The lowest F° level of four bosons on a centre of charge 4, by projecting the repulsion

Four identical spinless bosons of unit mass and charge −1 move around a fixed charge Z = 4. In the continuum and in atomic units, H = Σᵢ(pᵢ²/2 − 4/rᵢ) + Σᵢ<ⱼ 1/rᵢⱼ. The sector F° has L = 3 and odd parity, with multiplets at E₁ ≤ E₂ ≤ …. Enclose E₁.

Bounds and ranges are rounded outwards (lower ends down, upper ends up), with the blocks' levels rounded down. The shares kept and each step's gap come from the printed numbers.

Without repulsion the orbitals lie at −8/n², and F° begins with 1s³4f at −24.5; 1s³5f at −24.32. So E₁ ≥ −24.5. As Z → ∞ the lowest level becomes 1s³4f. The hydrogenic Slater integrals of 1s³4f, in units of Z, are F⁰ = 5/8 for 1s²; F⁰ = 122069/1953125, G³ = 704/48828125 for 1s4f.

For a projector P on pair functions, Cauchy–Schwarz gives 1/r₁₂ ≥ P(P r₁₂ P)⁻¹P (Bazley). With a single function this replaces ⟨1/r₁₂⟩ by 1/⟨r₁₂⟩. At Z = 4 the six pairs of 1s³4f F° are:
pair | number | ⟨1/r₁₂⟩ | ⟨r₁₂⟩ | share kept
1s² S | 3 | F⁰ = 2.500 | 0.5469 | 73%
1s4f F° | 3 | F⁰ + G³/7 = 0.2500 | 4.516 | 89%
Summed over pairs, that keeps 6.15 of a repulsion of 8.25.

Let P cover all pairs from 1s, 4f, so that a boson outside this set feels no repulsion. Lower all omitted orbitals of each l to the first of them, written for instance ≥5f (Fox). This comparison Hamiltonian splits into blocks. The inner block, with all four in the set, has three states, starting at −18.350. The others have infinitely degenerate levels. Here are the lowest few, one for each symmetry of the core, which is named by its largest component:
1s³ S + ≥5f: −18.515 − 8/25 ≥ −18.835
1s² S + ≥2p, ≥3d: −14.172 − 8/4 − 8/9 ≥ −17.061
1s²4f F° + ≥2s: −14.229 − 8/4 ≥ −16.229
The first undercuts −18.350, so E₁ ≥ −18.835.

Next we add hydrogenic shells or compact orbitals r^(l+j) exp(−8r), j = 0, 1, …, whose one-boson levels are also replaced by lower bounds. Compact (1,1) means one s and one p in all. At each step E₁ lies above the lesser of the two block columns, and below full CI in the same orbitals, all verified in interval arithmetic. Gaps are relative to 7.179, the best CI energy's rise above −24.5, and times leave out the integrals and the other moves.
step | added | states | inner block's lowest level | lowest other block | CI | gap | seconds | other moves tried, and their gaps
1 | 1s, 4f | 3 | −18.350 | S + ≥5f at −18.835 | −16.249 | 36% | 0.06 | –
2 | compact (1,1) | 18 | −17.725 | S + ≥5f at −18.209 | −16.533 | 23% | 0.03 | 5f–6f: 30%
3 | compact (2,2,1) | 165 | −17.399 | S + ≥5f at −17.883 | −16.850 | 14% | 0.09 | 5f–6f: 17%
4 | 5f–6f | 734 | −17.586 | S + ≥7f at −17.727 | −17.120 | 8.5% | 0.2 | compact (3,3,2,1): 11%
5 | compact (3,3,2,1) | 3344 | −17.459 | S + ≥7f at −17.600 | −17.251 | 4.9% | 0.6 | 7f–8f: 7.4%
6 | compact (5,4,3,2) | 10884 | −17.408 | S + ≥7f at −17.549 | −17.310 | 3.3% | 1.5 | 7f–8f: 3.8%
7 | 7f–8f | 19956 | −17.417 | S + ≥9f at −17.484 | −17.321 | 2.3% | 2.6 | –
8 | 9f–10f | 33444 | −17.417 | S + ≥11f at −17.452 | −17.321 | 1.8% | 4.7 | –
9 | 11f | 42144 | −17.417 | S + ≥12f at −17.441 | −17.321 | 1.7% | 4.8 | –
Step 4 moves the limiting block's ≥5f to ≥7f, worth 8(1/25 − 1/49) = 0.157, and the bound, now set by S + ≥7f, gains 0.156. Step 7 moves the limiting block's ≥7f to ≥9f, worth 8(1/49 − 1/81) = 0.0645, and the bound, now set by S + ≥9f, gains 0.065. The block S + ≥12f still limits the last step. Further shells weren't added, within the limits set on the ladder. Thus −17.441 ≤ E₁ ≤ −17.321, from step 9.

These diagnostics are uncertified, and use unrounded values. The last CI state's repulsion of 6.12 comes mainly from the pair symmetries below. The fourth column is the share that the projection misses in each step's own CI state, or a dash if that has no such pairs. The last is how far the lowest inner level, whichever state that then is, falls if this symmetry's repulsion is dropped.
symmetry | pairs | repulsion | missed at steps 1–9 | fall
S | 2.99 | 5.92 | 27%, 6.7%, 2.8%, 2.8%, 1.8%, 1.4%, 1.4%, 1.4%, 1.4% | 6.62
F° | 2.99 | 0.187 | 11%, 11%, 11%, 0.65%, 0.66%, 0.66%, 0.084%, 0.062%, 0.062% | 0.467
P° | 0.01 | 0.0133 | –, 21%, 7.1%, 7.1%, 3.5%, 2.7%, 2.7%, 2.7%, 2.7% | 0.0156
In all 0.083 is missed, 99% of it in S pairs, against a last gap of 0.120 that includes a drop of 0.024 to the block S + ≥12f. Traces aside, the CI state (in brackets, the inner block's) has 2.993 (2.994) s, 0.006 (0.006) p and 1.000 (1.000) f bosons, and in unscreened orbitals it includes 37% (37%) 1s³6f, 27% (27%) 1s³7f, 16% (17%) 1s³5f and 7.1% (6.9%) 1s³8f.

The F° continuum starts at the lowest S level of three bosons, which a separate calculation puts in [−17.30, −17.29]. So E₁ is bound by 0.02 to 0.16. With the inner block's next level in place of its lowest, the best step gives only E₂ ≥ −17.441, which proves no gap above E₁.

Beyond first order, Δ = E₁ + (49/32)Z² − 2.06250Z lies in [−1.191, −1.071]. Projection and CI at other charges give:
Z = 6 (1s, 4f–7f + 25 compact): E₁ in [−43.940, −43.830], Δ in [−1.190, −1.080]
Z = 10 (1s, 4f–5f + 25 compact): E₁ in [−133.800, −133.578], Δ in [−1.300, −1.078]